Casimir bounds for Ni₁₅ as a ring of 15

All 15 sites are Ni²⁺ (s = 1). H = Σ J Sᵢ·Sⱼ over 15 bonds (model values, cm⁻¹):
J = 20 on 1–2, 2–3, 3–4, 9–10, 10–11
J = 8 on 1–15, 4–5, 5–6, 6–7, 7–8, 8–9, 11–12, 12–13, 13–14, 14–15
Bound E₀, the lowest of its 1.4×10⁷ energies, by splitting H into solvable pieces.

Bounds are rounded outwards (lower ones down, upper ones up). Gaps, the slack and its shares come from the printed numbers.

If H is a sum of pieces, E₀ is at least the sum of their lowest eigenvalues. S(A) sums the spins on the sites A, so S(A)² = Σ s(s+1) + 2Σ Sᵢ·Sⱼ. Two such spins of sizes a and b, coupled to c (written a ⊗ b → c), have S(A)·S(B) = [c(c+1) − a(a+1) − b(b+1)]/2. Images are under (1 4)(2 3)(5 15)(6 14)(7 13)(8 12)(9 11).

Minimizing each bond, E₀ ≥ −5×20×1×(1 + 1) − 10×8×1×(1 + 1) = −360. That would need S₁·S(2,15) = −2×2 = −4, below its minimum −3.

A star is a site with some of its neighbours. A linear program shares the couplings among stars:
  8 S₁·S(2,15) ≥ −8×1×(2 + 1) = −24; likewise S₄·S(3,5)
  10 S₂·S(1,3) ≥ −10×1×(2 + 1) = −30; likewise S₃·S(2,4)
  8 S₆·S(5,7) ≥ −8×1×(2 + 1) = −24; likewise S₁₄·S(13,15)
  8 S₈·S(7,9) ≥ −8×1×(2 + 1) = −24; likewise S₁₂·S(11,13)
  20 S₁₀·S(9,11) ≥ −20×1×(2 + 1) = −60
  2 S₁·S₂ ≥ −2×1×(1 + 1) = −4; likewise S₃·S₄
Pairs in several pieces get their full J: 10 + 8 + 2 = 20 on 1–2; 2×10 = 20 on 2–3 (and pairs equivalent by symmetry). So E₀ ≥ −2×24 − 2×30 − 2×24 − 2×24 − 60 − 2×4 = −272.

Any state's mean energy bounds E₀ from above. A collinear state with 2, 4, 6, 8, 10, 12, 14 down frustrates 1–15 and gives −5×20 − 9×8 + 8 = −164. In a coupled state Sᵢ acts as gᵢS(A) (projection theorem), with g = 1 at first. Joining A to B adds the energy K times the product S(A)·S(B), where K = Σ J gᵢgⱼ over the bonds between them:
  Align S(1,3) to 2: g = 1/2.
  Align S(2,4) to 2: g = 1/2.
  Align S(5,7) to 2: g = 1/2.
  Align S(9,11) to 2: g = 1/2.
  Align S(13,15) to 2: g = 1/2.
  S(1,3) with S(2,4), 2 ⊗ 2 → 0: product (0 − 6 − 6)/2 = −6, K = 3×20×(1/2)×(1/2) = 15, energy −90.
  S(9,11) with S₁₀, 2 ⊗ 1 → 1: product (2 − 6 − 2)/2 = −3, K = 2×20×(1/2) = 20, energy −60; g scales by (6 − 3)/2 = 3/2 and −1/2.
  S(13,15) with S₁₄, 2 ⊗ 1 → 1: product (2 − 6 − 2)/2 = −3, K = 2×8×(1/2) = 8, energy −24; g scales by (6 − 3)/2 = 3/2 and −1/2.
  S(5,7) with S₆, 2 ⊗ 1 → 1: product (2 − 6 − 2)/2 = −3, K = 2×8×(1/2) = 8, energy −24; g scales by (6 − 3)/2 = 3/2 and −1/2.
  S(9,10,11) with S(13,14,15), 1 ⊗ 1 → 2: product (6 − 2 − 2)/2 = 1, K = 0, energy 0; g scales by 1/2 and 1/2.
  S(9,10,11,13,14,15) with S₁₂, 2 ⊗ 1 → 1: product (2 − 6 − 2)/2 = −3, K = 2×8×(3/8) = 6, energy −18; g scales by (6 − 3)/2 = 3/2 and −1/2.
  S(5,6,7) with S(9…15), 1 ⊗ 1 → 2: product (6 − 2 − 2)/2 = 1, K = 0, energy 0; g scales by 1/2 and 1/2.
  S(5,6,7,9…15) with S₈, 2 ⊗ 1 → 1: product (2 − 6 − 2)/2 = −3, K = 8×(3/8) + 8×(9/32) = 5.25, energy −15.75.
So E₀ ≤ −90 − 60 − 2×24 − 18 − 15.75 = −231.75, with S = 1 carried by S(5…15).

method | certified E₀ | relative gap to −253.86
15 bonds | ≥ −360.00 | 42%
+ 15 stars | ≥ −272.00 | 7.1%
+ mixtures of S(A)², S(B)², S(A)·S(B) on pairs, ≤ 6 connected sites, stars or bicliques (0.1 s) | ≥ −272.00 | 7.1%
SDP, ⟨O†O⟩ ≥ 0 for O linear in the spins (56 moments, <0.1 s) | ≥ −353.46 | 39%
SDP, O quadratic (2877 moments, 8 s) | ≥ −256.46 | 1.0%
collinear | ≤ −164.00 | 35%
coupled | ≤ −231.75 | 8.7%
matrix-product state (80 multiplets kept, S = 0, 0.9 s) | ≤ −253.86 | 0

Uncertified ⟨Sᵢ·Sⱼ⟩, averaged over images, in the matrix-product state (coupled state in brackets): −1.511 (−1.500) on 1–2, −1.263 (0.000) on 1–15, −1.328 (−1.500) on 2–3, −1.417 (−1.500) on 5–6, −1.394 (−1.500) on 6–7, −1.414 (−1.125) on 7–8, −1.289 (−0.984) on 8–9, −1.460 (−1.500) on 9–10. The last split's slack, −253.86 + 272 = 18.14, divides among its pieces by how far their means in that state (from unrounded correlations) exceed their minima:
piece | mean | minimum | share with images
8 S₈·S(7,9) | −21.63 | −24 | 26%
8 S₁·S(2,15) | −22.2 | −24 | 20%
10 S₂·S(1,3) | −28.4 | −30 | 18%
8 S₆·S(5,7) | −22.5 | −24 | 17%
2 S₁·S₂ | −3.02 | −4 | 11%
20 S₁₀·S(9,11) | −58.4 | −60 | 9%
Rounding makes the shares total 101%.